A Delsarte–Yudin test of the axes through the vectors with 4 nonzero entries ±1 in 7 dimensions as a ground state of (1 − r²)⁸ on ℝP⁶

N = 280 undirected axes in ℝ⁷ act as classical particles. Two at an angle θ have the distance r = sin θ. The energy E sums (1 − r²)⁸ over all 39060 pairs, and E₀ is its minimum. The candidate is the axes through the vectors in ℝ⁷ with 4 entries ±1 and any others 0, normalized.

Bounds are rounded outwards (lower ones down, upper ones up). Unlike other decimals, differences from a bound (also as percentages) use its printed value.

A vector that shares j nonzero positions with a given one, i of them with the opposite sign, can be chosen in C(4, j) C(j, i) C(3, 4 − j) 2^(4 − j) ways, and the inner product is (j − 2i)/4. Opposite points share an axis, so the counts at ± each inner product are added and halved.

With t = cos²θ, a pair has f(t) = t⁸. The zonal polynomials of ℝP⁶ are P₁ = (7t − 1)/6, P₂ = (33t² − 18t + 1)/16, P₃ = (143t³ − 143t² + 33t − 1)/32, P₄ = (4199t⁴ − 6188t³ + 2730t² − 364t + 7)/384, P₅ = (7429t⁵ − 14535t⁴ + 9690t³ − 2550t² + 225t − 3)/256, … Decimals are calculated from unrounded values, and then rounded.
t | partners n | f | P₁ | P₂ | P₃ | P₄ | P₅
0 | 75 | 0 | −1/6 | 1/16 | −1/32 | 7/384 | −3/256
1/16 | 104 | 1/4294967296 | −3/32 | 1/4096 | 2207/131072 | −0.017012 | 0.012705
1/4 | 76 | 1/65536 | 1/8 | −23/256 | 35/2048 | 541/32768 | −4343/262144
9/16 | 24 | 0.010023 | 47/96 | 337/4096 | −9145/131072 | −0.038849 | 0.017774
So E/N = ½ Σ n f = 0.1209. The candidate's structure factors S_k = 1 + Σ n P_k are S₁ = 0, S₂ = 55/64, S₃ = 65/2048, S₄ = 60315/65536, S₅ = 0.60993, so it's a 1-design. Any configuration's S_k are sums of squares, and for h = Σ c_k P_k,
2E/N = 280c₀ − h(1) + Σ n (f − h) + Σ_(k≥1) c_k S_k.
A bound needs h ≤ f and c₁, c₂, … ≥ 0.

Interpolating f at its own 0, 1/16, 1/16, 1/4, 1/4, 9/16, 9/16 gives Newton coefficients 0, 1/268435456, 7/16777216, 909/524288, 1973/65536, 1261/2048, 245/128, and h = 0.002016 + 0.037398 P₁ + 0.13755 P₂ + 0.22803 P₃ + 0.20721 P₄ + (27847/267444) P₅ + (1568/66861) P₆. It proves E₀/N ≥ −0.0877, and misses the candidate by (c₂S₂ + c₃S₃ + c₄S₄ + c₅S₅ + c₆S₆)/2 ≈ 0.21.

In an ideal 4-design, the 279 partners would have Σt = 39, Σt² = 37/3, Σt³ = 167/33, Σt⁴ = 971/429. Radau quadrature puts them at 0 and the roots of 1001t² − 572t + 51, that is at 0, 0.1105, 0.4609, with weights 83.66, 145.66, 49.68. Let h touch f nearby. The divided differences of f at 0, 1/7, 1/7, 3/7, 3/7 are
order 0: 0, 1/5764801, 1/5764801, 6561/5764801, 6561/5764801
order 1: 1/823543, 8/823543, 3280/823543, 17496/823543
order 2: 1/16807, 1636/117649, 7108/117649
order 3: 543/16807, 2736/16807
order 4: 731/2401
Newton's products expand as
t = 1/7 + (6/7) P₁
t(t − 1/7) = 4/147 + (186/539) P₁ + (16/33) P₂
t(t − 1/7)² = 124/11319 + (7536/49049) P₁ + (80/231) P₂ + (32/143) P₃
t(t − 1/7)²(t − 3/7) = 600/343343 + (11832/343343) P₁ + (160/1309) P₂ + (3232/19019) P₃ + (384/4199) P₄
So h = 0.00088777 + 0.015477 P₁ + 0.048432 P₂ + 0.058968 P₃ + (16512/593047) P₄. The slack f − h = (1/343)t(t − 1/7)²(t − 3/7)²(184 + 294t + 392t² + 343t³) is nonnegative on [0, 1). Hence E₀/N ≥ (280c₀ − h(1))/2 ≈ (280 × 0.00088777 − 124855/823543)/2, and
0.0484 ≤ E₀/N ≤ 0.1209.

These bounds differ by 0.0725, which is 60% of the upper bound. Of the slack, 2.3% comes from t = 1/16, 4.0% from t = 1/4, 45.9% from t = 9/16, 28.8% from S₂, 1.3% from S₃ and 17.7% from S₄.

Lower degrees give 2×10⁻⁵ (degree 1, contacts at 0.14), 0.006 (degree 2, contacts at 0, 0.316) and 0.036 (degree 3, contacts at 0.055, 0.43).